Is there a bond in the 1sσ state of CH⁶⁺?

An electron in ℝ³ has H = −½Δ − 6/r_A − 1/r_B in atomic units, with A and B fixed R apart. In ξ = (r_A+r_B)/R and η = (r_B−r_A)/R, the level that becomes 1s in the united atom, 1sσ, has axial angular momentum m = 0, no node in ξ and no node in η. With its energy E(R), does W = E + 6/R have a well, or dip under its limit at infinite R?

Bounds are rounded outwards (lower ones down, upper ones up), with R²E rounded down, distances after "good to" up and chords' coefficients to the nearest. The percentage and the limit on t come from the printed numbers, and are rounded down.

At large R, 1sσ becomes A's n = 1 parabolic state with n₁ = 0, n₂ = 0, at −18. There W ≈ −18 + 5/R (uncertified), which repels at long range through the charges 1 and 5 of the fragments.

With E = −2p²/R², 2r_Ar_B(H−E) is the sum of X = −∂(ξ²−1)∂ + p²(ξ²−1) − 7Rξ on ξ > 1 and Y = −∂(1−η²)∂ + p²(1−η²) − 5Rη on |η| < 1. X's lowest eigenvalue α and Y's lowest β grow with p and cancel at the level, so 1sσ lies above a trial energy exactly when α + β > 0 there. On Laguerre and Legendre series, X and Y are diagonal plus a sum of squares. Dropping the squares beyond a cut gives exact floors under α and β, and zeroing the coefficients beyond it gives ceilings. At R = 2.47, cuts at N Laguerre and L Legendre terms give:
N | L | W ≥ | W ≤ | above −18?
2 | 2 | −60.97 | −6.31 | undecided
2 | 4 | −38.44 | −12.77 | undecided
2 | 6 | −19.47 | −15.51 | undecided
2 | 8 | −16.15 | −15.95 | yes
2 | 10 | −15.99 | −15.97 | yes

By the virial theorem the product RE falls as R grows, with slope −⟨−½Δ⟩. So a floor under E at R keeps W ≥ −18 inwards as far as (RE + 6)/(−18). From R = 3:
E(3) ≥ −18.4, so RW ≥ 3×(−18.4) + 6 = −49.2, good to 2.74.
E(2.74) ≥ −18.4, so RW ≥ 2.74×(−18.4) + 6 = −44.416, good to 2.47.
E(2.47) ≥ −18.5, so RW ≥ 2.47×(−18.5) + 6 = −39.695, good to 2.21.
E(2.21) ≥ −18.5, so RW ≥ 2.21×(−18.5) + 6 = −34.885, good to 1.94.
E(1.94) ≥ −18.6, so RW ≥ 1.94×(−18.6) + 6 = −30.084, good to 1.68.
E(1.68) ≥ −18.6, so RW ≥ 1.68×(−18.6) + 6 = −25.248, good to 1.41.
E(1.41) ≥ −18.8, so RW ≥ 1.41×(−18.8) + 6 = −20.508, good to 1.14.
E(1.14) ≥ −18.9, so RW ≥ 1.14×(−18.9) + 6 = −15.546, good to 0.87.
E(0.87) ≥ −19.2, so RW ≥ 0.87×(−19.2) + 6 = −10.704, good to 0.6.
E(0.6) ≥ −19.7, so RW ≥ 0.6×(−19.7) + 6 = −5.82, good to 0.33.
E(0.33) ≥ −21, so RW ≥ 0.33×(−21) + 6 = −0.93, good to 0.06.
E(0.06) ≥ −24.1, so RW ≥ 0.06×(−24.1) + 6 = 4.554, which isn't negative.
These 12 steps (0.2 s) prove W ≥ −18 for all R ≤ 3. They exclude neither a well above −18 nor one beyond 3. The 5/R alone would allow steps of 5/18 ≈ 0.278; the first is 0.26, and the shortest but the last 0.26.

As the lowest level of its symmetry, 1sσ also has a concave R²E, since in lengths scaled by R it is the minimum of expectation values that are linear in R. So its chords are floors, and 5 of them (with coefficients shown rounded) do the same work:
0 to 0.2: R²E from 0 to −0.887, so W ≥ 1.565/R ≥ 7.825
0.2 to 0.5: R²E from −0.887 to −5.01, so W ≥ 1.86167/R² − 7.74333/R ≥ −8.052
0.5 to 1: R²E from −5.01 to −19.01, so W ≥ 8.99/R² − 22/R ≥ −13.460
1 to 2: R²E from −19.01 to −74.01, so W ≥ 35.99/R² − 49/R ≥ −16.679
2 to 3: R²E from −74.01 to −165.01, so W ≥ 107.99/R² − 85/R ≥ −16.727

At R = 2.47, E ≤ −18.404 lies at least 0.404 under −18, which is at least 16.6% of the repulsion 6/2.47. Multiplying both charges by t and dividing R by t multiplies E by t² and the repulsion by t³, so 1sσ would dip under its limit for t < 0.166.